CH⁶⁺ at a bond length of 0.6: bounding the mean distance from the nucleus of charge 1 from both sides by a moment bootstrap

An electron moves around two fixed nuclei on the z axis: A, of charge 6, at z = −0.3, and B, of charge 1, at z = 0.3. Its distances are a from A and b from B. E is the ground-state energy. In atomic units, without the constant Coulomb energy between A and B,
  H = −∇²/2 + V, with V = −6/a − 1/b.
Take it as known from a trial state that E ≤ −19.6763. The trial state's other means are not bounds, however. The task is to bound the mean distance from the nucleus of charge 1 in the exact state, without a basis set.

Use the prolate spheroidal coordinates λ = 5(a + b)/3 and μ = 5(a − b)/3, and let p = λ² − μ², so that λ ≥ 1, −1 ≤ μ ≤ 1 and V = 50μ/(3p) − 70λ/(3p). The lowest state is unique and has no nodes, so it is a function of λ and μ. With Δ = ∇²,
  |∇λ|² = 100(λ² − 1)/(9p), |∇μ|² = 100(1 − μ²)/(9p), ∇λ·∇μ = 0, Δλ = 200λ/(9p), Δμ = −200μ/(9p).
The quantity to bound is the mean of O = 3λ/10 − 3μ/10. In the trial state, which comes from a large variational calculation, this mean is about 0.6374 (computed).

Let ψ be the lowest state, ⟨X⟩ the mean of X with weight |ψ|², and g = ∇ ln ψ. For any function f, ⟨f(H − E)⟩ = 0, which after integrating by parts reads
  ⟨f|g|²/2 + f(V − E) − Δf/4⟩ = 0.
For any vector field Y, integrating by parts gives
  ⟨Y·g + div Y/2⟩ = 0,
where div(h∇v) = ∇h·∇v + hΔv. Here Y and ∇f must stay bounded near the charges, have no jumps, and grow at most like a power, so that no boundary term is left. The bootstrap keeps a few of these identities, forgets that they come from a wave function, and allows any probability distribution of the configuration and of g that satisfies them. The bound is the most extreme mean of any allowed distribution. An identity that this distribution already satisfies can't improve it alone. One that it violates may not either, if other distributions tie with it. To prove a bound, add the identities with multipliers, so that f and Y become sums. Completing the square in g gives
  ⟨f(V − E) − Δf/4 + div Y/2 − |Y|²/(2f)⟩ ≤ 0, provided that f ≥ 0.
As f ≥ 0, this stays true with E raised to −19.6763. Call the function in these brackets U. Then if O + U ≥ C everywhere, ⟨O⟩ ≥ C, and if O − U ≤ C everywhere, ⟨O⟩ ≤ C. “Proved” means that this was verified rigorously for all configurations by Bernstein subdivision. Proved bounds are rounded outwards. Limits are for ε → 0⁺, and a vanishing probability can still add to a mean that is large there. The distributions are rounded, so they meet even the kept identities only to within about 3% of their terms.

Each round scans a list of 26 simple identities for single additions, taking each f with its matching Y. It also looks for groups, by adding all the identities up to some degree and, if they gain, dropping the least useful in turn. It sets aside additions that gain too little, are numerically doubtful, or would bring more than 6 new identities or 14 in all. Of the rest it keeps the one with the largest estimate of ln(old gap/new gap)/(n + 1), even if another has a better bound. Here n is the number of identities added, and the gap is to the trial state's mean of O. Any other additions shown are picked afterwards, and only if their bounds are worse and don't nearly tie. The tests on the distributions also come afterwards, and play no part in the choice.

First the lower bound. Start with (1) and (2):
  (1) f = 1: ⟨|g|²⟩/2 + 50⟨μ/p⟩/3 − 70⟨λ/p⟩/3 − E = 0.
  (2) Y = ∇λ: ⟨∇λ·g⟩ + 100⟨λ/p⟩/9 = 0.
With f = 0.0019 and Y = 0.007∇λ, ⟨O⟩ ≥ 0.09 is proved.
The allowed distribution with the smallest ⟨O⟩ is about this one (computed), which no wave function has:
  probability 1 at λ = 1.32, μ = 1 (on the axis, 0.096 from B), with g = −3.68∇λ
  probability 3.6ε at λ = 1, μ = ε − 1 (at A), with g = −3.68∇λ

Round 1. Some of the candidate identities, tested on this distribution with E = −19.6763:
  (3) f = λ: ⟨λ|g|²⟩/2 − 50⟨λ/p⟩/9 − 70⟨λ²/p⟩/3 + 50⟨λμ/p⟩/3 − E⟨λ⟩ = 0.
    Here the left side is 99.3 − 19.9 − 96.8 − 0.4 + 26.0 ≈ 8.2.
  (4) Y = λ∇λ: ⟨λ∇λ·g⟩ + 50⟨λ²/p⟩/3 − 50⟨1/p⟩/9 = 0.
    Here the left side is −54.0 + 69.1 − 17.5 ≈ −2.4.
  (5) Y = μ∇μ: ⟨μ∇μ·g⟩ + 50⟨1/p⟩/9 − 50⟨μ²/p⟩/3 = 0.
    Here the left side is 0 + 17.5 − 52.4 ≈ −34.9.
Adding identities to those kept so far would give (computed):
  (3) and (4): ⟨O⟩ ≥ 0.12
  (5): ⟨O⟩ ≥ 0.45
Keep (5). With f = 0.0327 and Y = 0.07∇λ − 0.05μ∇μ, ⟨O⟩ ≥ 0.439 is proved.
The allowed distribution with the smallest ⟨O⟩ is about this one (computed), which no wave function has:
  probability 0.58 at λ = 1.9, μ = 0.7 (0.36 from B), with g = −2.14∇λ + 1.07∇μ
  probability 0.42 at λ = 1.05, μ = −0.78 (0.081 from A), with g = −2.14∇λ − 1.19∇μ

Round 2. Some of the candidate identities, tested on this distribution with E = −19.6763:
  (6) Y = μ∇λ: ⟨μ∇λ·g⟩ + 100⟨λμ/p⟩/9 = 0.
    Here the left side is −6.46 − 4.99 ≈ −11.45.
  (3) as above.
    Here the left side is 29.7 − 6.9 − 37.5 − 7.5 + 30.4 ≈ 8.2.
  (7) Y = λ∇μ: ⟨λ∇μ·g⟩ − 100⟨λμ/p⟩/9 = 0.
    Here the left side is −2.48 + 4.99 ≈ 2.51.
  (8) Y = ∇μ: ⟨∇μ·g⟩ − 100⟨μ/p⟩/9 = 0.
    Here the left side is −3.27 + 5.92 ≈ 2.65.
  (4) as above.
    Here the left side is −24.1 + 26.8 − 5.8 ≈ −3.1.
Adding identities to those kept so far would give (computed):
  (6): ⟨O⟩ ≥ 0.501
  (8): ⟨O⟩ ≥ 0.466
  (3), (4), (6) and (7): ⟨O⟩ ≥ 0.581
Keep (3), (4), (6) and (7). Leaving one of them out would give, for example (computed):
  (3), (6) and (7) alone: ⟨O⟩ ≥ 0.544
  (3), (4) and (6) alone: ⟨O⟩ ≥ 0.524
With f = 0.0342 + 0.0101λ and Y = (0.048 + 0.03λ − 0.022μ)∇λ + (0.04λ − 0.027μ)∇μ, ⟨O⟩ ≥ 0.578 is proved.
The allowed distribution with the smallest ⟨O⟩ is about this one (computed), which no wave function has:
  probability 0.544 at λ = 1.23, μ = −0.76 (0.14 from A), with g = −2.18∇λ − 1.5∇μ
  probability 0.28 at λ = 1.2, μ = −0.75 (0.14 from A), with g = −2.17∇λ − 1.47∇μ
  probability 0.12 at λ = 1.47, μ = 1 (on the axis, 0.14 from B), with g = −1.43∇λ − 0.648∇μ
  probability 0.056 at λ = 2.6, μ = −1 (on the axis, 0.48 from A), with g = −2.45∇λ − 2.17∇μ
  probability 0.049ε at λ = 1/ε + 1, μ = 0 (far away, in the midplane), with g = −2.97∇λ − 3.96∇μ

Round 3. Some of the candidate identities, tested on this distribution with E = −19.6763:
  (8) as above.
    Here the left side is −6.37 + 6.53 ≈ 0.16.
  (9) f = μ²: ⟨μ²|g|²⟩/2 − 50⟨1/p⟩/9 + 50⟨μ²/p⟩/3 − 70⟨λμ²/p⟩/3 + 50⟨μ³/p⟩/3 − E⟨μ²⟩ = 0.
    Here the left side is 12.6 − 5.6 + 10.5 − 18.8 − 4.9 + 12.7 ≈ 6.5.
  (10) Y = μ²∇λ: ⟨μ²∇λ·g⟩ + 100⟨λμ²/p⟩/9 = 0.
    Here the left side is −9.51 + 8.95 ≈ −0.56.
  (11) Y = μ²∇μ: ⟨μ²∇μ·g⟩ + 100⟨μ/p⟩/9 − 200⟨μ³/p⟩/9 = 0.
    Here the left side is −3.65 − 6.53 + 6.58 ≈ −3.60.
  (12) f = λ²: ⟨λ²|g|²⟩/2 + 50⟨1/p⟩/9 − 50⟨λ²/p⟩/3 − 70⟨λ³/p⟩/3 + 50⟨λ²μ/p⟩/3 − E⟨λ²⟩ = 0.
    Here the left side tends to +∞.
  (13) Y = λμ∇μ: ⟨λμ∇μ·g⟩ + 50⟨λ/p⟩/9 − 50⟨λμ²/p⟩/3 = 0.
    Here the left side is 5.9 + 7.1 − 13.4 ≈ −0.4.
  (14) f = μ: ⟨μ|g|²⟩/2 + 50⟨μ/p⟩/9 − 70⟨λμ/p⟩/3 + 50⟨μ²/p⟩/3 − E⟨μ⟩ = 0.
    Here the left side is −12.8 − 3.3 + 16.4 + 10.5 − 11.0 ≈ −0.2.
Adding identities to those kept so far would give (computed):
  (8), (9), (10), (11) and (12): ⟨O⟩ ≥ 0.629
  (10): ⟨O⟩ ≥ 0.582
  (8): ⟨O⟩ ≥ 0.582
  (13): ⟨O⟩ ≥ 0.583
  (14): ⟨O⟩ ≥ 0.583
Keep (8), (9), (10), (11) and (12). Leaving one of them out would give, for example (computed):
  (8), (9), (10) and (12) alone: ⟨O⟩ ≥ 0.619
  (8), (9), (10) and (11) alone: ⟨O⟩ ≥ 0.609
With f = 0.18211 − 0.026λ + 0.0012λ² − 0.026μ² and Y = (0.29823 − 0.024λ − 0.017μ − 0.055μ²)∇λ + (0.28 − 0.043λ − 0.0738μ − 0.06μ²)∇μ, ⟨O⟩ ≥ 0.629 is proved.
The allowed distribution with the smallest ⟨O⟩ is about this one (computed), which no wave function has:
  probability 0.427 at λ = 1.13, μ = −0.58 (0.17 from A), with g = −1.8∇λ − 1.75∇μ
  probability 0.35 at λ = 1.91, μ = −0.69 (0.37 from A), with g = −1.91∇λ − 1.77∇μ
  probability 0.13 at λ = 1.19, μ = −1 (on the axis, 0.057 from A), with g = −1.83∇λ − 1.91∇μ
  probability 0.051 at λ = 1.94, μ = −1 (on the axis, 0.28 from A), with g = −1.94∇λ − 1.91∇μ
  probability 0.042 at λ = 1.4, μ = 0.8 (0.18 from B), with g = −1.64∇λ − 0.931∇μ

Round 4. Some of the candidate identities, tested on this distribution with E = −19.6763:
  (15) Y = μ³∇λ: ⟨μ³∇λ·g⟩ + 100⟨λμ³/p⟩/9 = 0.
    Here the left side is 5.99 − 6.16 ≈ −0.17.
  (13) as above.
    Here the left side is 5.2 + 6.5 − 11.8 ≈ −0.1.
  (16) f = μ³: ⟨μ³|g|²⟩/2 − 50⟨μ/p⟩/3 + 100⟨μ³/p⟩/3 − 70⟨λμ³/p⟩/3 + 50⟨μ⁴/p⟩/3 − E⟨μ³⟩ = 0.
    Here the left side is −6.9 + 10.7 − 14.6 + 12.9 + 7.0 − 7.0 ≈ 2.1.
  (17) Y = λμ∇λ: ⟨λμ∇λ·g⟩ + 50⟨λ²μ/p⟩/3 − 50⟨μ/p⟩/9 = 0.
    Here the left side is 14.5 − 17.9 + 3.6 ≈ 0.2.
Adding identities to those kept so far would give (computed):
  (13): no gain (meaning under about 1% of what is left to gain)
  (17): ⟨O⟩ ≥ 0.6298
  (15) and (16): ⟨O⟩ ≥ 0.6327
Keep (15) and (16). Leaving one of them out would give, for example (computed):
  (15) alone: no gain
  (16) alone: ⟨O⟩ ≥ 0.6311
With f = 0.234935 − 0.0303λ + 0.0013λ² − 0.0232μ² + 0.003μ³ and Y = (0.39077 − 0.03λ − 0.0167μ − 0.05μ² + 0.005μ³)∇λ + (0.37 − 0.05λ − 0.0787μ − 0.06μ²)∇μ, ⟨O⟩ ≥ 0.6325 is proved.

Now the upper bound. Start with (1) and (2).
No bound is found with these alone, so the search first adds (3) and (5).
With f = 0.0153λ − 0.003 and Y = 0.03∇λ − 0.04μ∇μ, ⟨O⟩ ≤ 0.81 is proved.
The allowed distribution with the largest ⟨O⟩ is about this one (computed), which no wave function has:
  probability 0.51 at λ = 1.2, μ = −0.78 (0.13 from A), with g = −1.95∇λ − 2.03∇μ
  probability 0.49 at λ = 2.1, μ = −1 (on the axis, 0.33 from A), with g = −1.03∇λ − 1.37∇μ
  probability 0.15ε at λ = 1/ε + 1, μ = 1 (far away, on the axis, on the side of B), with g = 0

Round 1. Some of the candidate identities, tested on this distribution with E = −19.6763:
  (14) as above.
    Here the left side is −11.6 − 3.5 + 20.4 + 8.6 − 17.5 ≈ −3.6.
  (6) as above.
    Here the left side is 10.2 − 9.7 ≈ 0.5.
  (4) as above.
    Here the left side is −18.8 + 25.3 − 4.2 ≈ 2.3.
  (7) as above.
    Here the left side is −6.50 + 9.73 ≈ 3.23.
  (8) as above.
    Here the left side is −5.42 + 6.91 ≈ 1.49.
Adding identities to those kept so far would give (computed):
  (6) and (14): ⟨O⟩ ≤ 0.783
  (8): ⟨O⟩ ≤ 0.761
  (4), (7) and (14): ⟨O⟩ ≤ 0.679
Keep (4), (7) and (14). Leaving one of them out would give, for example (computed):
  (4) and (14) alone: ⟨O⟩ ≤ 0.766
  (7) and (14) alone: ⟨O⟩ ≤ 0.721
With f = 0.001 + 0.0253λ − 0.007μ and Y = (0.036 + 0.03λ)∇λ + (0.05λ − 0.014μ)∇μ, ⟨O⟩ ≤ 0.682 is proved.
The allowed distribution with the largest ⟨O⟩ is left out, because once rounded it would make an addition that gains look useless.

Round 2. Some of the candidate identities:
  (18) Y = λμ²∇μ: ⟨λμ²∇μ·g⟩ + 100⟨λμ/p⟩/9 − 200⟨λμ³/p⟩/9 = 0.
Adding identities to those kept so far would give (computed):
  (6): ⟨O⟩ ≤ 0.673
  (18): ⟨O⟩ ≤ 0.658
  (13): ⟨O⟩ ≤ 0.678
  (8): ⟨O⟩ ≤ 0.679
Keep (18). With f = −0.00565 + 0.0348λ − 0.0085μ and Y = (0.0273 + 0.049λ)∇λ + (0.06λ − 0.019μ − 0.006λμ²)∇μ, ⟨O⟩ ≤ 0.659 is proved.
The allowed distribution with the largest ⟨O⟩ is about this one (computed), which no wave function has:
  probability 0.76 at λ = 1.29, μ = −0.61 (0.20 from A), with g = −2.04∇λ − 1.94∇μ
  probability 0.23 at λ = 1.27, μ = −1 (on the axis, 0.081 from A), with g = −1.9∇λ − 1.86∇μ
  probability 0.01 at λ = 1.24, μ = 1 (on the axis, 0.072 from B), with g = −3.04∇λ − 1.65∇μ
  probability 0.22ε at λ = 1/ε + 1, μ = 1 (far away, on the axis, on the side of B), with g = −1.41∇λ − 1.55∇μ

Round 3. Some of the candidate identities, tested on this distribution with E = −19.6763:
  (8) as above.
    Here the left side is −7.96 + 7.95 ≈ −0.01.
  (6) as above.
    Here the left side is 9.9 − 10.2 ≈ −0.3.
  (9) as above.
    Here the left side is 11.4 − 5.5 + 10.2 − 18.2 − 8.2 + 10.3 ≈ 0.0.
  (10) as above.
    Here the left side is −8.49 + 8.69 ≈ 0.20.
  (12) as above.
    Here the left side tends to +∞.
  (19) f = λμ: ⟨λμ|g|²⟩/2 + 50⟨λμ²/p⟩/3 − 70⟨λ²μ/p⟩/3 − E⟨λμ⟩ = 0.
    Here the left side is −16.0 + 13.0 + 27.4 − 12.9 ≈ 11.5.
  (17) as above.
    Here the left side is 9.3 − 19.6 + 4.0 ≈ −6.3.
  (11) as above.
    Here the left side is −3.0 − 7.9 + 10.9 ≈ 0.0.
Adding identities to those kept so far would give (computed):
  (8): ⟨O⟩ ≤ 0.6573
  (17) and (19): ⟨O⟩ ≤ 0.6553
  (6): ⟨O⟩ ≤ 0.6532
  (6), (8), (9), (10), (11) and (12): ⟨O⟩ ≤ 0.6412
Keep (6), (8), (9), (10), (11) and (12). Leaving one of them out would give, for example (computed):
  (6), (8), (9), (10) and (12) alone: ⟨O⟩ ≤ 0.6459
  (6), (8), (9), (10) and (11) alone: ⟨O⟩ ≤ 0.6508
With f = 0.077697 + 0.0265λ − 0.05846μ + 0.00055λ² − 0.025μ² and Y = (0.17009 + 0.0403λ − 0.09μ − 0.046μ²)∇λ + (0.13 + 0.04λ − 0.1328μ − 0.05μ²)∇μ, ⟨O⟩ ≤ 0.6413 is proved.

Together, 0.6325 ≤ ⟨O⟩ ≤ 0.6413.